An off-centre donor in a flat parabolic wire and a perpendicular magnetic field

The confinement has ω_x = 0.5, and B = 2 lies along z. In effective atomic units and without spin, H = ½(p + A)² + 0.125(x − 1)² − 1/r, with A = (0, 2x). Enclose E, the second level, in the 2D continuum.

Bounds, including intermediate ones, are rounded outwards (lower ones down, upper ones up), and each ε up to which W ≥ 0 is proved is rounded down. Gaps and percentages come from the printed numbers.

Expanded, H = H₀ − 1/r with H₀ = ½p² + 2.125x² − 0.25x + 2x p_y + 0.125. Its normal modes have Ω⁴ − 4.25Ω² = 0, or Ω = 0 and 2.062. So its spectrum starts at E₀ ≈ 1.031.

Giving 0.0245p² to the attraction puts its level n = 3/2 at −(2/9)/0.049. Then H₀ − 0.0245p² has Ω⁴ − 4.0418Ω² = 0, or Ω = 0 and 2.0104; and a classical minimum of −98/167, so it's at least 0.4183. Together, E ≥ −4.1169.

To prove E ≥ ε, show that H − ε has at most one negative eigenvalue. For a share t of the kinetic energy, write H − ε = [t(p² + λ²)/2 − 1/r] + W. The bracket is diagonal in the Sturmians, which are Coulomb functions with the common exponent λ and ⟨1/r⟩ = 1. Its entries are tλn − 1, with n = radial nodes + |m| + ½, so only the first few are negative. If W ≥ 0, then W ≥ WP(PWP)⁻¹PW for any projector P (Aronszajn), and with P on a few Sturmians that leaves a finite matrix.

Now P takes all Sturmians with n ≤ N. The upper bound is Rayleigh–Ritz's in the same shells, with its own λ, and both are checked in interval arithmetic.
N | functions | λ | t | lower | upper | gap/binding | seconds, given λ
3/2 | 4 | 10 | 0.046 | −1.8 | 0.89 | 3.2 | 0.01
5/2 | 9 | 8 | 0.044 | −0.75 | 0.64 | 1.7 | 0.01
9/2 | 25 | 8 | 0.033 | −0.20 | 0.33 | 0.63 | 0.02
13/2 | 49 | 6 | 0.04 | 0.01 | 0.235 | 0.27 | 0.02
19/2 | 100 | 6 | 0.037 | 0.139 | 0.1988 | 0.071 | 0.03
27/2 | 196 | 5 | 0.042 | 0.1873 | 0.19318 | 0.0070 | 0.08
39/2 | 400 | 6 | 0.035 | 0.192703 | 0.1927927 | 1.1e-4 | 0.3
51/2 | 676 | 6 | 0.035 | 0.19278755 | 0.19278851 | 1.1e-6 | 1
With E₀ ≈ 1.030776406, the binding energy obeys 0.83798789 ≤ E₀ − E ≤ 0.83798886, and relative gaps use its lower end. The earlier lower bound falls short of the best upper one by 514% (shared kinetic energy).

Keeping only the lowest angular momenta, at N = 27/2 and the same λ, with t searched afresh:
max abs(m) | its weight in ψ at N = 51/2 (uncertified) | lower | upper
0 | 0.0237 | none found | 2.785
1 | 0.7132 | none found | 0.506
2 | 0.0846 | none found | 0.484
3 | 0.1269 | −0.12 | 0.267
4 | 0.0239 | −0.08 | 0.249

At N = 27/2 and λ = 5, a small t leaves more Sturmians with tλn < 1, and a large t makes W ≥ 0 fail sooner:
t | 1/(tλ) | W ≥ 0 is proved up to ε = | lower
0.004 | 50.0 | 0.9701 | none found
0.01 | 20.0 | 0.8765 | none found
0.02 | 10.0 | 0.7098 | 0.158
0.042 | 4.76 | 0.1901 | 0.1873
0.048 | 4.17 | −0.1161 | −0.117

The best Ritz function's moments (uncertified) are ⟨1/r⟩ ≈ 1.02, ⟨x²⟩ ≈ 0.828, ⟨y²⟩ ≈ 0.852, ⟨x⟩ ≈ 0.473 and ⟨L_z⟩ ≈ −1.11.

Other levels, bounded the same way:
sector | level | lower | upper | level − E ≥ | ≤
all states | 1 | −1.69618 | −1.69617 | −1.88897 | −1.88895

Varying a factor on the confining frequencies:
factor | E₀ | binding at least | at most
0.7 | 1.015 | 0.88724 | 0.88736
1 | 1.031 | 0.83798 | 0.83799
1.4 | 1.059 | 0.77885 | 0.77899